Freezing one spin at a time: a lower bound for a 10-site piece of the triangular lattice in the attractive Hubbard model

The sites, with one orbital each, lie on a triangular grid:

 1   2
   3   4   5
 6       7   8
   9  10

The 14 nearest-neighbour bonds are 1–2–3–4–5, 7–8, 9–10, 1–3, 2–4, 3–6, 4–7, 5–7, 5–8, 6–9 and 7–10. The Hamiltonian is H = −t Σ hᵢⱼ + U Σ nᵢ↑nᵢ↓, where hᵢⱼ = Σσ (c†ᵢσ cⱼσ + h.c.) hops along a bond. Here t = −1 and U = −4, so energies are in units of |t|.

We bound E₀, the lowest energy of this finite lattice model with six electrons, from below using only 10×10 matrices.

Bounds are rounded outwards (lower ones down, upper ones up), unless marked “about”. Gaps and percentages come from the printed numbers.

The one-electron levels are −2.230, −1.611, −1.481, −1, −0.737, 0, 0.311, 1.449, 2.170 and 3.129, so six free electrons close a shell below a gap of 0.481. Minimizing the one-body part and the interaction separately gives about −22.64. From above, the best determinant found gives −16.273 and a Lanczos vector of spin 0 over 14,400 determinants gives E₀ ≤ −17.231, a correlation energy of 0.958.

Every multiplet has a state with three electrons of each spin. Write H = H↑ + H↓, where H↑ has the up spins' one-body terms and half of the interaction. The down electrons don't move in H↑ (a Falicov–Kimball model), so its minimum is found by freezing them on three sites, lowering those by 2, and filling the lowest three levels. H↓ has the same minimum. There are 120 patterns, in 64 symmetry classes, and all were bounded in interval arithmetic in <0.01 s. These are the lowest eight and the highest two. A bond is cut if just one of its ends holds a frozen electron.

frozen on | equivalent patterns | bonds cut | moving electrons there | energy ≥
{2, 3, 7} | 2 | 9 | 2.28 | −8.9588
{3, 4, 7} | 1 | 8 | 2.20 | −8.8822
{4, 6, 7} | 2 | 8 | 2.20 | −8.8053
{5, 6, 7} | 2 | 7 | 2.22 | −8.8033
{3, 7, 9} | 1 | 10 | 2.32 | −8.7744
{3, 4, 9} | 2 | 8 | 2.23 | −8.7374
{2, 3, 5} | 2 | 8 | 2.27 | −8.7173
{2, 3, 9} | 2 | 7 | 2.25 | −8.7051
{1, 4, 8} | 1 | 8 | 2.57 | −8.0118
{1, 6, 9} | 2 | 4 | 1.89 | −7.9720

With {2, 3, 7} frozen, the filled levels are −3.295, −3.125 and −2.538, and the next is −1.328. Before rounding, the filled levels add up to the table's first energy, so E₀ ≥ 2×(−8.9588) = −17.9176. That closes 87% of the distance from −22.64 to the upper bound and leaves 72% of the correlation energy.

Nothing yet makes the frozen and the moving electrons share one density, as the two spins do at Sᶻ = 0 in any multiplet. Adding Σ wᵢ(nᵢ↑ − nᵢ↓) to H↑ and subtracting it from H↓ leaves H unchanged, and keeps the halves mirror images. A moving electron now pays wᵢ and a frozen one −wᵢ. The table gives mean densities per spin and site for the pattern above, each rounded on its own, and tuned values of w, with w₁ = 0.

equivalent sites | frozen | moving | trial state | w
1, 8 | 0 | 0.11 | 0.10 | 0
2, 5 | 1/2 | 0.42 | 0.34 | −0.48
3, 7 | 1 | 0.75 | 0.57 | −0.78
4 | 0 | 0.22 | 0.43 | −0.52
6, 10 | 0 | 0.10 | 0.22 | −0.44
9 | 0 | 0.02 | 0.12 | −0.22

lowest patterns now | bonds cut | filled levels' sum ≥ | Σw over the pattern | energy ≥
{1, 8, 9} | 6 | −8.9523 | −0.22 | −8.7323
{1, 2, 7} | 7 | −9.9919 | −1.26 | −8.7319
{2, 3, 7} | 9 | −10.7715 | −2.04 | −8.7315
{4, 6, 10} | 8 | −10.1301 | −1.4 | −8.7301
{3, 4, 9} | 8 | −10.2490 | −1.52 | −8.7290
{4, 6, 7} | 8 | −10.4676 | −1.74 | −8.7276

So E₀ ≥ 2×(−8.7323) = −17.4646, and the gap shrinks by 66%, to 24% of the correlation energy. For other U and electron numbers N the same steps give:

U | N | a lowest pattern at w = 0 | bonds cut | E₀ ≥ | with tuned w | E₀ ≤ (determinant)
0.5 | 6 | {1, 8, 9} | 6 | −10.411 | −10.195 | −10.141
2 | 6 | {1, 8, 9} | 6 | −9.962 | −9.379 | −8.711
4 | 6 | {1, 8, 9} | 6 | −9.648 | −9.022 | −7.682
8 | 6 | {1, 8, 9} | 6 | −9.360 | −8.786 | −7.058
16 | 6 | {1, 8, 9} | 6 | −9.149 | −8.640 | −7.058
−4 | 2 | {4} | 4 | −6.387 | −6.093 | −5.661
−4 | 4 | {3, 7} | 8 | −12.310 | −11.921 | −11.109
−4 | 8 | {2, 3, 5, 7} | 10 | −23.205 | −22.677 | −21.258
−4 | 10 | {2, 3, 5, 7, 9} | 12 | −28.413 | −27.562 | −26.148
−4 | 12 | {1, 3, 4, 7, 8, 9} | 10 | −32.108 | −31.813 | −30.044